Onsager's bound for 72 fermions with twelve internal states around a charge 72

In atomic units and in the continuum, 72 fermions of unit mass, each with twelve internal states, around a fixed charge 72 have H = Σ (pᵢ²/2 − 72/rᵢ) + Σ 1/rᵢⱼ, with 2556 pairs. Bound the lowest energy E.

Final and intermediate bounds are rounded outwards (lower ones down, upper ones up), with their coefficients rounded in the safe direction. Gaps and percentages come from the printed numbers.

1. Bare shells. The repulsion is positive and can be dropped. The levels −2592/n², with 12n² places each, fill as 12, 48, 12, so E ≥ −2592·(12 + 48/4 + 12/9) ≥ −65670.

2. Screened shells. Let v = δ/(e^(δr) − 1). Lowering the centrifugal 1/r² to v² + δv makes −72v solvable (Eckart), with levels −(72/n − nδ/2)²/2 for all ℓ < n. Once n²δ ≥ 144 a level counts as 0, which is higher. Their filled sum is at least
S = −6(72 − δ/2)² − 24(36 − δ)² = −62208 + 2160δ − 51δ²/2, if δ ≥ 16, which unbinds n = 3 and leaves 12 of the 72 at zero energy.
A cloud with potential Q(1/r − v) turns p²/2 − 72/r into Q/72 of the screened operator plus 1 − Q/72 of the bare one, and each is filled separately.

3. One kernel for everything. The kernel w = 1/r − v has a positive Fourier transform (Mathieu's inequality), and w(0) = δ/2. So the w-energy of 72 unit charges and a central −Q, self-energies included, isn't negative: Σ 1/rᵢⱼ ≥ QΣ w(rᵢ) − (72 + Q²)δ/4. Here and below, the rows show the best Q from a scan of integers, and a few others.
Q = 36: E ≥ (1/2)S − (1/2)·65670 − (72/4 + 1296/4)δ ≥ −63940 + 738δ − 12.75δ², at least −53270 for δ = 29.
Q = 45: E ≥ (5/8)S − (3/8)·65670 − (72/4 + 2025/4)δ ≥ −63510 + 825.7δ − 15.94δ², at least −52820 for δ = 26.
Q = 72: E ≥ S − (72/4 + 5184/4)δ ≥ −62210 + 846δ − 25.5δ², at least −55200 for δ = 17.

4. Onsager's inequality. The kernel (1 − e^(−μr))/r < 1/r is positive definite, and completing its square about a potential u(r)/r with u(0) = 0 gives Σ 1/rᵢⱼ ≥ Σ u(rᵢ)/rᵢ − ½∫(u′² + u″²/μ²)dr − 36μ. For u = Q(1 − rv) the integral term is Q²(δ + δ³/(5μ²))(15 − π²)/36, and (15 − π²)/36 < 1/7. The best μ/δ is near (Q²/630)^(1/3).
Q = 36, μ = 1.3δ: E ≥ (1/2)S − (1/2)·65670 − (1296/7 + 1296/(35·1.3²) + 72·1.3/2)δ ≥ −63940 + 826.1δ − 12.75δ², at least −50570 for δ = 32.
Q = 54, μ = 1.7δ: E ≥ (3/4)S − (1/4)·65670 − (2916/7 + 2916/(35·1.7²) + 72·1.7/2)δ ≥ −63080 + 1113δ − 19.13δ², at least −46900 for δ = 29.
Q = 72, μ = 2δ: E ≥ S − (5184/7 + 5184/(35·2²) + 72·2/2)δ ≥ −62210 + 1310δ − 25.5δ², at least −45390 for δ = 26.

5. A trial state. For this bound, take the filling 1s¹² 2p³⁶ 2s¹² 3d¹², which needn't be the atom's own. Average over determinants and drop exchange. By Newton's theorem each pair repels by at most ⟨1/r⟩ of its later member, so each subshell sees a point charge Z* and can be hydrogenic. Within a nodeless one there is a further factor 1 − C(4n, 2n)/16ⁿ, at most 5/8 for 1s, 0.73 for 2p and 0.78 for 3d. Some combination of hydrogenic 1s and 2s is orthogonal to the 1s already chosen, and serves as 2s with energy at most −Z*²/8.
1s¹²: Z* = 72 − 5.5·5/8 = 68.5625, energy −12·68.5625²/2 ≤ −28204
2p³⁶: Z* = 72 − 12 − 17.5·0.73 = 47.225, energy −36·47.225²/8 ≤ −10035
2s¹²: Z* = 72 − 48 − 5.5 = 18.5, energy −12·18.5²/8 ≤ −513
3d¹²: Z* = 72 − 60 − 5.5·0.78 = 7.71, energy −12·7.71²/18 ≤ −39
The sum is −38791, and rounding up, E ≤ −38790.

Result: −45390 ≤ E ≤ −38790. Relative to the trial state's total binding, 38790, the gaps are 69.3% (no repulsion), 36.2% (Onsager, one kernel) and 17.0% (Onsager). Screening with Q = 72 closes 75.4% of the first gap.

Uncertified slack: at Q = 72 and δ = 26 the true one-particle levels are 1s¹² −1741, 2s¹² −50, 2p³⁶ −11, with 12 left near zero. They sum to about −21888, against S ≈ −23286, so step 2 loses 1398. A numerical mean field with exchange gives −40319, which is 1529 below the trial bound. That leaves 3673 of the gap 6600 to Onsager's step and that estimate's own error.

Second case. 72 fermions of unit mass, each with twelve internal states, around a fixed charge 79 have H = Σ (pᵢ²/2 − 79/rᵢ) + Σ 1/rᵢⱼ, with 2556 pairs.

1. Bare shells. The levels −6241/(2n²), with 12n² places each, fill as 12, 48, 12, so E ≥ −(6241/2)·(12 + 48/4 + 12/9) = −237158/3 ≥ −79060.

2. Screened shells. Their filled sum is at least
S = −6(79 − δ/2)² − 24(79/2 − δ)² = −74892 + 2370δ − 51δ²/2, if δ ≥ 158/9, which unbinds n = 3 and leaves 12 of the 72 at zero energy.

3. Onsager's inequality. The kernel (1 − e^(−μr))/r < 1/r is positive definite, and completing its square about a potential u(r)/r with u(0) = 0 gives Σ 1/rᵢⱼ ≥ Σ u(rᵢ)/rᵢ − ½∫(u′² + u″²/μ²)dr − 36μ. The best μ/δ is near (Q²/630)^(1/3).
Q = 36, μ = 1.3δ: E ≥ (36/79)S − (43/79)·79060 − (1296/7 + 1296/(35·1.3²) + 72·1.3/2)δ ≥ −77170 + 826.1δ − 11.63δ², at least −62510 for δ = 36.
Q = 54, μ = 1.7δ: E ≥ (54/79)S − (25/79)·79060 − (2916/7 + 2916/(35·1.7²) + 72·1.7/2)δ ≥ −76220 + 1113δ − 17.44δ², at least −58470 for δ = 32.
Q = 72, μ = 2δ: E ≥ (72/79)S − (7/79)·79060 − (5184/7 + 5184/(35·2²) + 72·2/2)δ ≥ −75270 + 1310δ − 23.25δ², at least −56820 for δ = 28.
Q = 79, μ = 2.1δ: E ≥ S − (6241/7 + 6241/(35·2.1²) + 72·2.1/2)δ ≥ −74900 + 1362δ − 25.5δ², at least −56720 for δ = 27.

4. A trial state.
1s¹²: Z* = 79 − 5.5·5/8 = 75.5625, energy −12·75.5625²/2 ≤ −34258
2p³⁶: Z* = 79 − 12 − 17.5·0.73 = 54.225, energy −36·54.225²/8 ≤ −13231
2s¹²: Z* = 79 − 48 − 5.5 = 25.5, energy −12·25.5²/8 ≤ −975
3d¹²: Z* = 79 − 60 − 5.5·0.78 = 14.71, energy −12·14.71²/18 ≤ −144
The sum is −48608, and rounding up, E ≤ −48600.

Result: −56720 ≤ E ≤ −48600. Relative to the trial state's total binding, 48600, the gaps are 62.7% (no repulsion) and 16.7% (Onsager). Screening with Q = 79 closes 73.3% of the first gap.

Uncertified slack: at Q = 79 and δ = 27 the true one-particle levels are 1s¹² −2145, 2s¹² −78, 2p³⁶ −33, with 12 left near zero. They sum to about −27864, against S ≈ −29491, so step 2 loses 1627. A numerical mean field with exchange gives −50608, which is 2008 below the trial bound. That leaves 4485 of the gap 8120 to Onsager's step and that estimate's own error.

Rescaling step 1 shows that a state with kinetic energy T has a nuclear attraction of at most 2√(79060T). In the state of energy E, T = −E ≥ 48600 by the virial theorem, and the repulsion is the attraction less 2T. That falls with T here, so ⟨Σ 1/rᵢⱼ⟩ ≤ 2√(79060·48600) − 2·48600 ≤ 26800.